Ground-state conditions on ⟨X⟩ for the transverse-field Ising antiferromagnet on a partly triangle-decorated hyperhoneycomb lattice, J = (1, 1, 0.3), h = 1.5

Spins 1/2 with Pauli matrices X, Y, Z sit on the infinite hyperhoneycomb lattice with an extra site joined to both ends of each bond of one kind. Its 3D cell has eight sites (A1 to A4, B1 to B4), and A4(0,0,1) is A4 shifted by (0,0,1) cells. Each cell's 14 bonds form three symmetry classes:
class 1, J₁ = 1: A1–A2, A3–A4(0,0,1) (original bonds, making dimers)
class 2, J₂ = 1: A1–A4, A1–A4(0,1,0), A2–A3, A2–A3(−1,0,0) (original bonds, making chains)
class 3, J₃ = 0.3: A1–B1, A1–B2, A2–B3, A2–B4(−1,0,0), A3–B3, A3–B4, A4–B1(0,−1,0), A4–B2 (making chains)
H = Σ J ZᵢZⱼ − h Σ Xᵢ counts each bond once, with h = 1.5. Bound x(A), the mean of ⟨X⟩ over the A sites, from both sides, for every periodic state that has the least energy per site, e.

Bounds and ranges are rounded outwards (lower ends down, upper ends up). Widths and percentages come from the printed numbers.

Let z₁, z₂, z₃ be the means of ⟨ZZ⟩ over each class and x(A), x(B) those of ⟨X⟩ over each letter's sites. Then e = 0.25 z₁ + 0.5 z₂ + 0.3 z₃ − 0.75 x(A) − 0.75 x(B). A ground state is stationary, ⟨[H, O]⟩ = 0 for any local O. It is also stable, ⟨P†[H, P]⟩ ≥ 0, as no local operator P can lower its energy (Bratteli–Kishimoto–Robinson). Both conditions are linear in the state, so they survive averaging over symmetries.

Call A1 site 0 and its neighbours A2, A4, A4(0,1,0), B1, B2 sites 1 to 5. Then
  [H, Z₀]/2i = 1.5 Y₀
  [H, Y₀]/2i = −1.5 Z₀ − X₀Z₁ − X₀Z₂ − X₀Z₃ − 0.3 X₀Z₄ − 0.3 X₀Z₅
For P = aZ₀ + ibY₀, stability reads a²(1.5 x(A)) + 2ab(1.5) + b²(1.5 x(A) − z₁ − 2z₂ − 0.6 z₃) ≥ 0 for all real a and b. So x(A) > 0 and, since |⟨ZZ⟩| ≤ 1, the determinant gives 1.5 x(A)² + 3.6 x(A) ≥ 1.5. That alone proves x(A) ≥ 0.362.
Stationarity of Y₀Z₁, with equivalent strings merged, is
  −x(A) + 1.5 ⟨Y₀Y₁⟩ − 1.5 z₁ − 2⟨X₀Z₁Z₂⟩ − 0.6 ⟨X₀Z₁Z₄⟩ = 0.

Any state bounds e from above. These repeat a unit along the given cell vectors, perhaps with commuting or disjoint gates on top, so that interval arithmetic can evaluate them on the infinite lattice.
optimized unit | repeated by | e ≤
eight unentangled spins | (1,0,0) (0,1,0) (0,0,1) | −1.6875 + 10⁻⁶
eight spins with 14 commuting gates exp(−iθSᶻSᶻ), one a bond, in local axes | (1,0,0) (0,1,0) (0,0,1) | −1.6960
one 16-site cluster | (1,1,0) (1,0,−1) (1,−1,0) | −1.6931
one 16-site cluster joined by two 4-site gates | (1,1,0) (1,0,−1) (1,−1,0) | −1.6959

The matrix ⟨P†Q⟩ over any list of operators is positive semidefinite in every state. A ground state averaged over symmetries keeps its energy, so entries can be equated under translations and 16 point operations, and many vanish or coincide by spin symmetries and time reversal. Optimizing over the remaining entries, or moments, is a semidefinite program, whose dual certificate is verified in interval arithmetic. Lists are centred on A1 and B1, with 1 included, and reach is the sum of an operator's sites' distances from the centre, in bonds. This positivity uses X, Y, Z to reach 2 (48+27); H's own bond strings to reach 3 (17+9); other Pauli strings on bonds to reach 2 (56+24); products of spins two steps apart to reach 2 (162+54). Stability uses X, Y, Z to reach 1 (18+9); bond strings to reach 1 (45+18). The equations come from those short products O of two listed operators whose commutator needs no new moment. Each row minimizes and maximizes x(A), and also e where no trial energy is assumed.
row | constraints | moments | equations | x(A) | width, of the possible 2 | e | seconds for x(A)
1 | positivity, and e at most the unentangled state's | 1478 | 0 | 0.403 to 0.758 | 18% | ≥ −1.7048 | 4
2 | positivity, and e at most the best trial state's | 1478 | 0 | 0.454 to 0.708 | 13% | ≥ −1.7048 | 3
3 | positivity and stationarity, with no trial state | 1478 | 73 | −0.879 to 0.879 | 88% | −1.7045 to 1.7450 | 2
4 | row 3, and stability for P on one site | 1478 | 73 | 0.496 to 0.876 | 19% | −1.7045 to −1.5124 | 3
5 | row 3, and stability for sums of one-site operators | 1478 | 73 | 0.510 to 0.875 | 18% | −1.7045 to −1.5707 | 4
6 | row 5, with bond strings in those sums | 1478 | 73 | 0.540 to 0.872 | 17% | −1.7045 to −1.6131 | 4
7 | row 6 without stationarity | 1478 | 0 | 0.537 to 0.877 | 17% | −1.7048 to −1.6086 | 3
8 | row 6, and e at most the best trial state's | 1478 | 73 | 0.540 to 0.636 | 4.8% | ≥ −1.7045 | 4
9 | row 8 with longer lists | 3436 | 488 | 0.540 to 0.636* | 4.8% | ≥ −1.7045 | 77

A * marks a valid bound from a solve that stopped short. A row inherits any bound of a row whose constraints it includes, where that is tighter than its own solve gave. Row 9 takes H's own bond strings to reach 4 (21+11); three-spin products to reach 2 (270+27) for positivity and X, Y, Z to reach 3 (108+69) for stability. The trial energy alone (row 2) leaves a window of 0.254, stability and stationarity alone (row 6) leave 0.332, and together (row 8) they leave 0.096. With no wavefunction at all, the conditions prove e ≤ −1.6131, which is weaker than even the unentangled state.

The rows' certificates aren't printed. Row 3 gives the best lower bound on e, and a trial state the best upper one. So −1.7045 ≤ e ≤ −1.6960, which is 0.0085 to 0.0170 below the unentangled state's −1.6875. Diagonalizing 16 sites with periods (1,1,0) (1,0,−1) (1,−1,0) gives an uncertified −1.7029.
The result is 0.540 ≤ x(A) ≤ 0.636, from row 8. The unentangled state has 0.500, which is ruled out, and the best trial state has 0.540. Row 8 also bounds other symmetry-averaged means:
mean | proved range
z₁ | −0.720 to −0.613
z₂ | −0.719 to −0.614
z₃ | −0.030 to −0.019
ZZ on A1–B3 (2 steps apart) | 0.002 to 0.009
ZZ on A1–B1(0,−1,0) (2 steps apart) | 0.001 to 0.013
ZZ on A1–B4 (3 steps apart) | −0.013 to 0.010

At other fields, row 6 needs no trial state to give:
h | x(A) | e | width of e's range, relative to its lower end
0.5 | 0.170 to 0.688 | −1.0215 to −0.6608 | 35%
1 | 0.348 to 0.799 | −1.3377 to −1.1371 | 15%
2 | 0.745 to 0.916 | −2.1269 to −2.0934 | 1.6%
2.5 | 0.895 to 0.943 | −2.5912 to −2.5792 | 0.46%
3.5 | 0.962 to 0.969 | −3.5612 to −3.5585 | 0.076%